Consistent marginals for the spin-½ Ising comb with a field along z

Each cell n ∈ ℤ has spins aₙ and bₙ of length ½ (ħ = 1), and

H = Σₙ [−aˣₙaˣₙ₊₁ − aˣₙbˣₙ − aᶻₙ − bᶻₙ].

Bound the ground-state energy per cell, e, by requiring a cluster's density matrix to look translation invariant.

Gaps and percentages come from the printed, rounded numbers, unless stated otherwise.

On the consecutive sites a₁, b₁, a₂, b₂, a₃ (written a₁…a₃), sharing each term equally among its copies gives

K = −(1/2) (aˣ₁aˣ₂ + aˣ₂aˣ₃ + aˣ₁bˣ₁ + aˣ₂bˣ₂ + bᶻ₁ + bᶻ₂) − (1/3) (aᶻ₁ + aᶻ₂ + aᶻ₃),

whose translates add up to H. The sectors of K begin at −1.0861 for even parity of the number of steps down from all spins up and −0.928 for odd. So e ≥ −1.0861 (bounds are verified and rounded outwards). Averaged over translations, the true state has the same reduced density matrix (marginal) on a₁b₁a₂ and a₂b₂a₃, and minimizing ⟨K⟩ under that condition raises the bound to −1.0727. To see what matters, each row below requires one more operator to have the same mean on all its copies in the cluster. Each was picked for its gain and simplicity, from up to 13 tried at that step.

operator | copies' means in the previous optimal density matrix | e ≥ | part of the full gain so far | lost if only this row is dropped (from unrounded values)
aᶻₙ | 0.439, 0.410, 0.460 | −1.0757 | 78% | 89%
aʸₙbʸₙ | −0.070, −0.041 | −1.0738 | 92% | 9%
aˣₙaˣₙ₊₁ | 0.086, 0.099 | −1.0731 | 97% | 0.2%
bʸₙaʸₙ₊₁ | −0.005, −0.015 | −1.0729 | 99% | 2%
aʸₙaʸₙ₊₁ | −0.056, −0.058 | −1.0728 | 99% | 0.9%

The multipliers of these conditions add terms that cancel between translates. Rounded, they give the certificate

K′ = −0.42 aˣ₁aˣ₂ − 0.58 aˣ₂aˣ₃ − 0.5 aˣ₁bˣ₁ − 0.5 aˣ₂bˣ₂ − 0.235 aᶻ₁ − 0.74 aᶻ₂ − 0.025 aᶻ₃ − 0.5 bᶻ₁ − 0.5 bᶻ₂ − 0.11 aʸ₁bʸ₁ + 0.11 aʸ₂bʸ₂ + 0.06 bʸ₁aʸ₂ − 0.06 bʸ₂aʸ₃ + 0.115 aʸ₁aʸ₂ − 0.115 aʸ₂aʸ₃.

The sectors of K′ begin at −1.072804 for even parity and −1.071 for odd. So e ≥ −1.0729. The last row's −1.0728 uses the multipliers before rounding, and the full −1.0727 uses all the conditions, in separate certificates.

Matrix-product states of bond dimension χ give e ≤ −1.0646 (χ = 2) and −1.0647 (χ = 4 to 32). The best product state found has −1.0120, so the correlation energy is about 0.0527. The table's three lower bounds impose no condition, equal means for the terms of H, and equal marginals. The gap from the third to −1.0647 is given relative to the correlation energy.

best cluster tried of each length | states | no condition | terms of H | marginals | gap | time
a₁b₁a₂ | 8 | −1.102 | −1.095 | −1.095 | 57% | 0.6 s
a₁…b₂ | 16 | −1.094 | −1.094 | −1.094 | 56% | 0.03 s
a₁…a₃ | 32 | −1.0861 | −1.0732 | −1.0727 | 15% | 0.04 s
a₁…b₃ | 64 | −1.081 | −1.0729 | −1.0725 | 15% | 0.05 s
a₁…a₄ | 128 | −1.080 | −1.0678 | −1.0674 | 5.1% | 0.1 s
a₁…b₄ | 256 | −1.0756 | −1.0677 | −1.0674 | 5.1% | 1 s

Hence −1.0674 ≤ e ≤ −1.0647. The lower bound comes from the marginals on a₁…b₄, by a separate certificate that is not printed. On a₁…b₄, operators outside H close 10% of the gap left at −1.0677.

uncertified mean | optimum on 5 spins | on 8 | trial state
aˣₙaˣₙ₊₁ | 0.090 | 0.079 | 0.069
aˣₙbˣₙ | 0.067 | 0.066 | 0.065
aᶻₙ | 0.435 | 0.441 | 0.448
bᶻₙ | 0.481 | 0.481 | 0.482
aʸₙbʸₙ | −0.053 | −0.054 | −0.056
bʸₙaʸₙ₊₁ | −0.009 | −0.007 | −0.007
aʸₙaʸₙ₊₁ | −0.056 | −0.052 | −0.052

The optimum has entropy 0.11 bits on a₁…a₃ but 0.38 on a₁b₁a₂, a drop that no translation-invariant state can have. On a₁…b₄ the drop is 0.27 bits.

With coefficient g on O = aᶻₙ + bᶻₙ, equal marginals within a₁…a₄ and freshly optimized trial states with χ ≤ 16 give:

g | e ≥ | e ≤ | product state | gap | ⟨O⟩ at the optimum | in the trial state
−0.25 | −0.540731 | −0.540679 | −0.540285 | 13% | 0.320 | 0.318
−0.5 | −0.6586 | −0.6546 | −0.6495 | 78% | 0.624 | 0.588
−1 | −1.0674 | −1.0647 | −1.0120 | 5.1% | 0.922 | 0.930
−1.5 | −1.54305 | −1.54227 | −1.50000 | 1.8% | 0.969 | 0.971
−2 | −2.03182 | −2.03150 | −2.00000 | 1.0% | 0.984 | 0.984